Grand potential of free fermions on the honeycomb lattice with third neighbours at T = 1/2

The infinite honeycomb lattice with third neighbours has sites A and B in each cell (r₁,r₂). The bonds are A–B, A–B(−1,0), A–B(0,−1), A–B(−1,−1), A–B(−1,1), A–B(1,−1) and their translates, where a bare letter means cell 0. Spinless fermions hop with the one-particle matrix h, whose elements are −1 on every bond, at zero chemical potential. With Boltzmann's constant 1, bound W = −T ln 2 − Ω, where Ω is the grand potential per site.

Bounds are rounded outwards (lower ones down, upper ones up), and the gaps between them come from the printed numbers.

Over h's eigenvalues ε, Ω = ⟨ε⟩/2 − T⟨ln 2cosh(ε/2T)⟩. So W is the mean of g(x) = (1/2) ln cosh(√x) over the spectrum of x = h². As a sum of T ln(1 + x/ν²) over Matsubara frequencies ν, g has derivatives of alternating sign. The largest absolute row sum of h is 6, so x ≤ 36.

Summing the squares in a row of hᵏ gives the diagonal of h²ᵏ.
h²: 6×1² = 6; h⁴: 6² + 6×3² + 12×1² = 102; h⁶: 3×19² + 3×15² + 6×9² + 6×5² + 3×3² + 6×2² + 9×1² = 2454; h⁸: 102² + 6×76² + 6×44² + 6×35² + 12×14² + 6×8² + 6×3² + 12×2² + 6×1² = 66870.

For k = 0, 1, …, the moments mₖ = ⟨xᵏ⟩ begin 1, 6, 102, 2454, 66870, 1939356, 58468566, 1810679562. The means of (36 − x)xᵏ begin 30, 114, 1218, 21474, 467964, 11348250.

A Gauss, Radau or Lobatto rule replaces the spectrum by a few weighted nodes with the same moments up to order K, fixing none, one or both ends of x's range as nodes. The others are the roots of a polynomial that is orthogonal under the weight which vanishes at those ends. The rule integrates a Hermite interpolant of g, whose remainder has one sign, so rules with a node at 0 give lower bounds and the others upper bounds.
K = 1: Lobatto gives (5/6) g(0) + (1/6) g(36), so W ≥ 0.442.
   Gauss gives g(6), so W ≤ 0.882.
K = 2: Radau gives (11/17) g(0) + (6/17) g(17), so W ≥ 0.605.
   Radau gives (150/161) g(19/5) + (11/161) g(36) ≈ 0.595 + 0.181, so W ≤ 0.776.
K = 3: Lobatto gives (109/203) g(0) + 0.4215 g(203/19) + (20/481) g(36) ≈ 0 + 0.543 + 0.110, so W ≥ 0.653.
   Gauss, from the roots of 11x² − 307x + 720, gives 0.84981 g(2.5846) + 0.15019 g(25.324) ≈ 0.4053 + 0.3259, so W ≤ 0.732.
K = 4: Radau, from the roots of 15x² − 524x + 2773, gives 0.4180 g(0) + 0.4810 g(6.502) + 0.1010 g(28.43) ≈ 0 + 0.448 + 0.234, so W ≥ 0.682.
   Radau, from the roots of 327x² − 7019x + 13396, gives 0.7989 g(2.117) + 0.17593 g(19.35) + 0.025127 g(36) ≈ 0.326 + 0.326 + 0.067, so W ≤ 0.719.
K = 5: Lobatto, from the roots of 26792x² − 755349x + 3023541, gives 0.3420 g(0) + 0.5180 g(4.830) + 0.12196 g(23.363) + 0.01801 g(36) ≈ 0 + 0.393 + 0.252 + 0.048, so W ≥ 0.693.
   Gauss, from the roots of 9272x³ − 428451x² + 4631955x − 6843216, gives 0.740603 g(1.7499) + 0.192125 g(13.721) + 0.0672722 g(30.738) ≈ 0.2586 + 0.2893 + 0.1632, so W ≤ 0.712.
K = 6: Radau, from the roots of 1140536x³ − 61648608x² + 882264407x − 2495487967, gives 0.2770 g(0) + 0.54307 g(3.7367) + 0.13041 g(18.275) + 0.04955 g(32.04) ≈ 0 + 0.34231 + 0.23356 + 0.12306, so W ≥ 0.6989.
   Radau, from the roots of 6204850x³ − 237968046x² + 2053250887x − 2582282333, gives 0.689578 g(1.51225) + 0.21061 g(10.414) + 0.086629 g(26.426) + 0.013185 g(36) ≈ 0.21329 + 0.26700 + 0.19264 + 0.03499, so W ≤ 0.7080.

Gaps are relative to the last row's midpoint, W ≈ 0.704, and some odd K are skipped.
K | W ≥ | W ≤ | gap/W
6 | 0.6989 | 0.7080 | 1.3%
7 | 0.7011 | 0.7059 | 0.68%
8 | 0.7023 | 0.7049 | 0.37%
10 | 0.70316 | 0.70391 | 0.11%
12 | 0.70341 | 0.70364 | 0.033%
14 | 0.703494 | 0.703564 | 0.0099%
16 | 0.703520 | 0.703542 | 0.0031%
18 | 0.7035277 | 0.7035348 | 0.0010%
20 | 0.7035301 | 0.7035324 | 0.00033%
These rules and 20 exact moments took 0.2 s. The high-temperature series begins 3/2 − 17/4 + 409/15 − 12631/56 ≈ −201.0, with growing terms. At K = 8, knowing only x ≤ 72 gives W ≤ 0.7056, and having no ceiling W ≤ 0.7059, which multiply the gap by 1.3 and 1.4.

Now reverse the hopping's sign on the A–B(1,−1) bonds.
h²: 6×1² = 6; h⁴: 6² + 2×3² + 16×1² = 70; h⁶: 15² + 2×13² + 2×11² + 7² + 4×5² + 5×3² + 6×2² + 15×1² = 1038.
The moments become 1, 6, 70, 1038, 17046, 295196, …, first differing at m₂. With the same K for both models, it takes K = 4 to prove that this lowers Ω, by W ≥ 0.751 against the old bound, W ≤ 0.719.